Heisenberg tree of six spins with a staggered mode

With Pauli matrices X, Y, Z, and no cut-off on the quanta, whose energy is the unit,
H = h + a†a + gV(a + a†), g = 0.3,
h = 0.25(X₁ + X₂ + X₃ + X₄ + X₅ + X₆) + 0.5(X₁X₂ + Y₁Y₂ + Z₁Z₂ + X₂X₃ + Y₂Y₃ + Z₂Z₃ + X₂X₆ + Y₂Y₆ + Z₂Z₆ + X₃X₄ + Y₃Y₄ + Z₃Z₄ + X₃X₅ + Y₃Y₅ + Z₃Z₅),
V = Z₁ − Z₂ + Z₃ − Z₄ − Z₅ + Z₆.
Enclose the lowest energy E.

Bounds are rounded outwards (lower ones down, upper ones up). Gaps come from the printed numbers.

h has the lowest level −4.626. With |A|² = A†A, dropping |a + gV|² leaves h − 0.09V² ≥ −6.780, where
V² = 6 − 2(Z₁Z₂ − Z₁Z₃ + Z₁Z₄ + Z₁Z₅ − Z₁Z₆ + Z₂Z₃ − Z₂Z₄ − Z₂Z₅ + Z₂Z₆ + Z₃Z₄ + Z₃Z₅ − Z₃Z₆ − Z₄Z₅ + Z₄Z₆ + Z₅Z₆).
The bound ignores the commutators
C = [h, V] = −0.5i(Y₁ − Y₂ + Y₃ − Y₄ − Y₅ + Y₆) + 2i(X₁Y₂ − Y₁X₂ − X₂Y₃ + Y₂X₃ − X₂Y₆ + Y₂X₆ + X₃Y₄ − Y₃X₄ + X₃Y₅ − Y₃X₅),
D = [V, C] = −X₁ − X₂ − X₃ − X₄ − X₅ − X₆ − 8(X₁X₂ + Y₁Y₂ + X₂X₃ + Y₂Y₃ + X₂X₆ + Y₂Y₆ + X₃X₄ + Y₃Y₄ + X₃X₅ + Y₃Y₅),
C†C = 41.5 + 2(X₁ + X₄ + X₅ + X₆) + 6(X₂ + X₃) − 0.5(Y₁Y₂ + Y₁Y₄ + Y₁Y₅ + Y₂Y₃ + Y₂Y₆ + Y₃Y₄ + Y₃Y₅ + Y₄Y₆ + Y₅Y₆) − 8(Z₁Z₂ − X₁X₃ − X₁X₆ + Z₂Z₃ − X₂X₄ − X₂X₅ + Z₂Z₆ + Z₃Z₄ + Z₃Z₅ − X₃X₆ − X₄X₅) + 8.5(Y₁Y₃ + Y₁Y₆ + Y₂Y₄ + Y₂Y₅ + Y₃Y₆ + Y₄Y₅) − 2(X₁Y₂Y₃ + Y₁Y₂X₃ − X₁Y₂Y₄ + Y₁X₂Y₄ − X₁Y₂Y₅ + Y₁X₂Y₅ + X₁Y₂Y₆ + Y₁Y₂X₆ + Y₁X₃Y₄ − Y₁Y₃X₄ + Y₁X₃Y₅ − Y₁Y₃X₅ + X₂Y₃Y₄ + Y₂Y₃X₄ + X₂Y₃Y₅ + Y₂Y₃X₅ + Y₂X₃Y₆ + Y₂Y₃X₆ + X₂Y₄Y₆ − Y₂Y₄X₆ + X₂Y₅Y₆ − Y₂Y₅X₆ + Y₃X₄Y₅ + Y₃Y₄X₅ + X₃Y₄Y₆ − Y₃X₄Y₆ + X₃Y₅Y₆ − Y₃X₅Y₆) + 4(Y₁X₂Y₃ + Y₁X₂Y₆ + Y₂X₃Y₄ + Y₂X₃Y₅ + X₂Y₃Y₆ + X₃Y₄Y₅) + 8(X₁Y₂X₃Y₄ − X₁Y₂Y₃X₄ − Y₁X₂X₃Y₄ + Y₁X₂Y₃X₄ + X₁Y₂X₃Y₅ − X₁Y₂Y₃X₅ − Y₁X₂X₃Y₅ + Y₁X₂Y₃X₅ − X₂X₃Y₄Y₆ + X₂Y₃X₄Y₆ + Y₂X₃Y₄X₆ − Y₂Y₃X₄X₆ − X₂X₃Y₅Y₆ + X₂Y₃X₅Y₆ + Y₂X₃Y₅X₆ − Y₂Y₃X₅X₆).

Eigenstates have ⟨[H, Va]⟩ = ⟨(C − V)a − gV²⟩ = 0. Adding cg times this and its adjoint turns the square into |a + g(1 − c)V − gcC|², and leaves h − g²[(1 + c²)V² − c(1 − c)D + c²C†C]. Its lowest level, a lower bound on E for any c, is at least −6.713 at c = 0.03, −6.681 at 0.05, −6.645 at 0.1, −6.676 at 0.15 and −6.774 at 0.2 (near the best of eleven values tried, 20 ms in all). For c = 0.1 the operator is
h − 0.0909V² + 0.0081D − 0.0009C†C.

The adiabatic bound works with the coordinate q = (a + a†)/2 instead. The zero-point energy of an oscillator of frequency κ gives a†a ≥ (1 − κ²)q² − (1 − κ)/2, and what is left can be minimized at each q. The lowest level of h + 0.6qV is concave in q, so it lies above its chords, and its slope is at most 3.6 in size. At q = 0, ±0.4, …, ±2.4 it is at least −4.627, −5.391, −6.539, −7.791, −9.096, −10.434, −11.795. With κ = 0.1 the worst piece is −3.744 − 3.345q + 0.99q² − 0.45, at q ≈ 1.689, so E ≥ −7.020. A finer and wider grid gives −7.017 at κ = 0.1, and a coherent state at q = 1.7 gives E ≤ −6.537.

Ritz gives −5.311 with 1 quantum, −5.791 with 2, −6.309 with 4, −6.551 with 8 and −6.5622835 with 16. From below, E ≥ x if every 64×64 pivot Fₙ = h + n − x − (n + 1)g²VFₙ₊₁⁻¹V is positive, where a completed square shows Fₙ ≥ n/2 for large n. With that and Ritz at 29 quanta, E is in [−6.5622838, −6.5622837] (0.1 s). Relative to the shift from h's level (≈ 1.94) the gaps are 11% (square), 4.3% (commutator) and 23% (adiabatic).

uncertified means | h | V² | D | C†C
lowest level at c = 0 | −4.11 | 29.69 | 28.98 | 65.95
at c = 0.1 | −3.97 | 31.07 | 25.81 | 69.03
Ritz state, with ⟨a†a⟩ ≈ 2.7 | −3.80 | 32.00 | 23.32 | 78.75

As g varies, with the lower bounds on the left:
g | square | commutator (c) | adiabatic (κ) | E | coherent state
0.075 | −4.720 | −4.698 (0.2) | −4.771 (0.75) | [−4.678, −4.677] | −4.626
0.15 | −5.037 | −4.959 (0.15) | −5.153 (0.4) | [−4.885, −4.884] | −4.774
0.225 | −5.685 | −5.562 (0.15) | −5.863 (0.2) | [−5.456, −5.455] | −5.406
0.3 | −6.780 | −6.645 (0.1) | −7.017 (0.1) | [−6.563, −6.562] | −6.537
0.45 | −10.408 | −10.303 (0.05) | −10.739 (0.05) | [−10.256, −10.255] | −10.244
0.6 | −15.856 | −15.781 (0.03) | −16.245 (0) | [−15.749, −15.748] | −15.740